Ground-state bootstrap of a chain of double wells

On the whole of ℝ³, with ħ = 1, H = ½(p_x² + p_y² + p_z²) + V and
  V = −2(x² + y² + z²) + 0.5(x⁴ + y⁴ + z⁴) + 0.25(x²y² + y²z²) − 0.1(x + y + z).
Bound the ground energy E₀ on both sides.

Bounds, including derived ones, are rounded outwards (lower ones down, upper ones up). Widths, growth factors and percentages come from the printed numbers.

Expanded, V = 0.5x⁴ + 0.25x²y² + 0.5y⁴ + 0.25y²z² + 0.5z⁴ − 2x² − 2y² − 2z² − 0.1x − 0.1y − 0.1z. The ground state is invariant under (x, z) → (z, x). The partial derivatives of V are
  V_x = 2x³ + 0.5xy² − 4x − 0.1
  V_y = 0.5x²y + 2y³ + 0.5yz² − 4y − 0.1
  V_z = 0.5y²z + 2z³ − 4z − 0.1
Stationarity, ⟨[H, O]⟩ = 0, gives
  O = xp_x: ⟨p_x²⟩ = 2⟨x⁴⟩ + 0.5⟨x²y²⟩ − 4⟨x²⟩ − 0.1⟨x⟩
  O = yp_y: ⟨p_y²⟩ = 0.5⟨x²y²⟩ + 2⟨y⁴⟩ + 0.5⟨y²z²⟩ − 4⟨y²⟩ − 0.1⟨y⟩
  O = p_x: 2⟨x³⟩ + 0.5⟨xy²⟩ − 4⟨x⟩ − 0.1 = 0
  O = p_y: 0.5⟨x²y⟩ + 2⟨y³⟩ + 0.5⟨yz²⟩ − 4⟨y⟩ − 0.1 = 0
  O = xp_y − yp_x: −1.5⟨x³y⟩ + 1.5⟨xy³⟩ + 0.5⟨xyz²⟩ − 0.1⟨x⟩ + 0.1⟨y⟩ = 0
So E₀ = ⟨ε⟩, with ε = 1.5x⁴ + 0.75x²y² + 1.5y⁴ + 0.75y²z² + 1.5z⁴ − 4x² − 4y² − 4z² − 0.15x − 0.15y − 0.15z.

Every state has ⟨O†O⟩ ≥ 0, and the ground state also has ⟨O†[H, O]⟩ ≥ 0, as O cannot lower its energy. For O = ∂_x + W, with a polynomial W, these are ⟨P⟩ ≥ 0 and ⟨N⟩ ≥ 0, where
  P = xV_x + W² − W_x, N = ½V_xx − 2WV_x + 0.5|∇W|², and likewise in the other variables.

From below:
  O = ∂_x − 0.2 + 0.3x + 0.1x²: P₁ = 2.01x⁴ + 0.5x²y² + 0.06x³ − 3.95x² − 0.42x − 0.26
  O = ∂_y − 0.2 + 0.4y + 0.1y²: P₂ = 0.5x²y² + 2.01y⁴ + 0.5y²z² + 0.08y³ − 3.88y² − 0.46y − 0.36
  O = ∂_z − 0.2 + 0.3z + 0.1z²: P₃ = 0.5y²z² + 2.01z⁴ + 0.06z³ − 3.95z² − 0.42z − 0.26
  ε − 0.5P₁ − 0.5P₂ − 0.5P₃ = 0.495x⁴ + 0.25x²y² + 0.495y⁴ + 0.25y²z² + 0.495z⁴ − 0.03x³ − 0.04y³ − 0.03z³ − 2.025x² − 2.06y² − 2.025z² + 0.06x + 0.08y + 0.06z + 0.44
This equals −4.5 + vᵀGv, where the positive pivots of G's Gaussian elimination show that it is a sum of squares:
  v = (z², y², x², z, y, x, 1), G = [0.495, 0.125, 0, −0.015, 0, 0, −1.02; 0.125, 0.495, 0.125, 0, −0.02, 0, −1.04; 0, 0.125, 0.495, 0, 0, −0.015, −1.02; −0.015, 0, 0, 0.015, 0, 0, 0.03; 0, −0.02, 0, 0, 0.02, 0, 0.04; 0, 0, −0.015, 0, 0, 0.015, 0.03; −1.02, −1.04, −1.02, 0.03, 0.04, 0.03, 4.94], pivots ≈ 0.50, 0.46, 0.46, 0.015, 0.019, 0.015, 0.084
Hence E₀ ≥ −4.5.

From above:
  O = ∂_x + 1.3x: N₄ = −5.2x⁴ − 1.3x²y² + 13.4x² + 0.25y² + 0.26x − 1.155
  O = ∂_y + 1.4y: N₅ = −1.4x²y² − 5.6y⁴ − 1.4y²z² + 0.25x² + 14.2y² + 0.25z² + 0.28y − 1.02
  O = ∂_z + 1.3z: N₆ = −1.3y²z² − 5.2z⁴ + 0.25y² + 13.4z² + 0.26z − 1.155
  −ε − 0.29N₄ − 0.27N₅ − 0.29N₆ + 0.02V_x + 0.01V_y + 0.02V_z = 0.008x⁴ + 0.005x²y² + 0.012y⁴ + 0.005y²z² + 0.008z⁴ + 0.04x³ + 0.005x²y + 0.01xy² + 0.02y³ + 0.01y²z + 0.005yz² + 0.04z³ + 0.0465x² + 0.021y² + 0.0465z² − 0.0054x + 0.0344y − 0.0054z + 0.9403
This equals 0.8 + vᵀGv:
  v = (z², y², x², z, y, x, 1), G = [0.008, 0.0025, 0, 0.02, 0.0025, 0, −0.005; 0.0025, 0.012, 0.0025, 0.005, 0.01, 0.005, −0.02; 0, 0.0025, 0.008, 0, 0.0025, 0.02, −0.005; 0.02, 0.005, 0, 0.0565, 0, 0, −0.0027; 0.0025, 0.01, 0.0025, 0, 0.061, 0, 0.0172; 0, 0.005, 0.02, 0, 0, 0.0565, −0.0027; −0.005, −0.02, −0.005, −0.0027, 0.0172, −0.0027, 0.1403], pivots ≈ 0.0080, 0.011, 0.0074, 0.0064, 0.048, 0.0058, 0.037
Hence E₀ ≤ −0.8.

Give weight 1 to x, y and z and weight 2 to each momentum. Both conditions, for all O up to a total weight, and stationarity, for products of two such O, form a semidefinite program in the moments. Its least and greatest ⟨H⟩ bound E₀, and its duals are checked exactly. The width between the bounds is relative to the zero-point energy, E₀ − min V ≈ 2.95.

constraints | free moments | lower | upper | width | seconds
⟨V⟩ with position moments only | 21 | −4.9421 | none | — | 0.02
weight 2, without ⟨O†[H, O]⟩ ≥ 0 | 18 | −4.33 | none | — | 0.02
weight 2 (13 operators) | 28 | −4.33 | −0.96 | 1.1 | 0.04
weight 3 (32 operators) | 78 | −2.22 | −1.07 | 0.39 | 0.3
weight 4 (71 operators) | 149 | −2.0027 | −1.48 | 0.18 | 5
weight 5 (140 operators) | 297 | −1.99615 | −1.941 | 0.019 | 80

Trial states give E₀ ≤ −1.972 (Hartree product) and E₀ ≤ −1.99592 (24 oscillator states a variable).

With constraints left out at weight 3, each bound's distance from the opposite end of the best interval, [−1.99615, −1.99592], grows by the factor in brackets:

restriction | lower | upper
momenta appear in no product | −2.46 (×2.1) | −0.96 (×1.1)
⟨O†O⟩ only without momenta | −5.18 (×14) | −1.07 (×1.0)
⟨O†O⟩ only to weight 2 | −4.33 (×10) | −1.07 (×1.0)
no O of weight 3 acts on x or z | −3.90 (×8.5) | −0.99 (×1.1)
no O of weight 3 acts on y | −2.97 (×4.3) | −1.03 (×1.0)

The same constraints bound other means. The further columns are uncertified.

mean of | certified at weight 3 | a loose optimum at weight 2, without ⟨O†[H, O]⟩ ≥ 0 | Hartree product state
x | [−1.0, 1.1] | 0.014 | 0.58
y | [−0.9, 1.0] | 0.020 | 0.28
x² | [0.65, 1.60] | 1.74 | 1.21
y² | [0.55, 1.41] | 1.22 | 0.84
xy | [−0.8, 0.8] | −0.0014 | 0.16
xz | [−1.3, 1.3] | 0.00021 | 0.34
x⁴ | [1.2, 3.6] | 3.02 | 2.54
p_x² | [0.35, 1.18] | 0.14 | 0.68

The covariance of x and y is in [−1.9, 1.8], which leaves its sign open. A Gaussian with variances 0.22, 0.55 and 0.22, centred at (1.1, 0.13, 1.1), gives E₀ ≤ −1.629, above the best upper bound by 12% of the zero-point energy. The harmonic approximation min V + ½Σω, with min V ≈ −4.942 and ω ≈ 1.90, 2.66, 2.87, gives −1.227, which is provably too high.